Ring puckering of 2,5-dihydrofuran

Let x measure the puckering of the five-membered ring in 2,5-dihydrofuran (SMILES C1=CCOC1), as mass-weighted distance from planarity along a relaxed path, in units of 1 √u Å. In cm⁻¹, on the whole line,

H = −16.9 d²/dx² + V, V = 68.2x² + 65.9x⁴.

V was fitted to MP2/def2-TZVP energies for |x| ≤ 1.5 (rms error 2 cm⁻¹); the rounded numbers define H. Bound the lowest even and odd levels, E₀ and E₁, and their difference δ. All claims are about this model, not about experiment.

Bounds, including derived ones and any figure marked "at most", are rounded outwards (lower ones down, upper ones up). Widths, ratios and the percentage come from the printed numbers.

V has a single minimum, at x = 0, with harmonic quantum 67.90. A tangent to V as a function of x² is an oscillator that lies under it:

V ≈ −2.636 + 94.56x² + 65.9(x² − 0.2)².

Dropping the last term gives E₀ ≥ 37.33, from −2.636 + √(16.9·94.56). That falls short of the best upper bound below by 11% of the zero-point energy, 41.93. The tangent at x² = 0.5 gives E₁ ≥ 126.34, from −16.475 + 3√(16.9·134.1).

Bazley and Fox keep part of what was dropped: R² ≥ RPR for any projector P. For that take

V = −379.584 + 384.52x² + 65.9(x² − 2.4)².

Its oscillator has states |n⟩ at −379.584 + 80.6126(2n + 1), and R = x² − 2.4 has ⟨n|R|n⟩ = 0.1048(2n + 1) − 2.4 and ⟨n + 2|R|n⟩ = 0.1048√((n + 1)(n + 2)). The rest of V is 65.9R². With P on the first N states of a given parity, only finitely many levels move. For N = 1, R|0⟩ = −2.295|0⟩ + 0.1482|2⟩, so the even block is

[48.179, −22.422; −22.422, 24.927],

with lowest eigenvalue at least 11.29; the first unmoved even level is 345.9. The smaller of the two bounds E₀, and is still below the tangent bound. Upper ends in the table are Ritz values in the same N + 1 states.

N | E₀ | E₁ | δ | width/final δ | time
1 | [11, 43] | [128.3, 137.1] | [85, 127] | 0.44 | 7 ms
2 | [41.82, 41.94] | [136.05, 136.64] | [94.11, 94.82] | 0.0075 | 8 ms
3 | [41.915, 41.931] | [136.591, 136.630] | [94.660, 94.715] | 0.00058 | 8 ms
4 | [41.929948, 41.929984] | [136.62740, 136.62797] | [94.69741, 94.69803] | 6.5×10⁻⁶ | 8 ms
5 | [41.929949, 41.929984] | [136.62781, 136.62795] | [94.69782, 94.69801] | 2.0×10⁻⁶ | 10 ms
6 | [41.92998130, 41.92998144] | [136.6279334, 136.6279364] | [94.697951, 94.697956] | 5.3×10⁻⁸ | 9 ms

The two brackets separate at N = 1. At N = 3 the lower bound on E₀ is off by at most 0.015 and the upper one by at most 0.0011. The last row also gives E₂ in [249.12269, 249.12290] and E₃ in [374.08030, 374.08047]. So the fundamental of 2,5-dihydrofuran is 1.395 times the harmonic one, and the next spacing, in [112.49475, 112.49497], is provably larger than δ.

With the same V and other masses, and R chosen afresh for each:

change | kinetic coefficient | N | E₀ | δ | lower end/94.697951
D for H throughout | 12.4 | 6 | [35.1712, 35.1713] | [78.826, 78.827] | 0.832
T for H throughout | 9.95 | 6 | [31.0682, 31.0683] | [69.252, 69.253] | 0.731

Gaps and ratios use the printed bounds unless stated. Intermediate decimals and uncertified values are each rounded from full precision. The final bounds are the row N = 6, and the worked block is the row N = 1.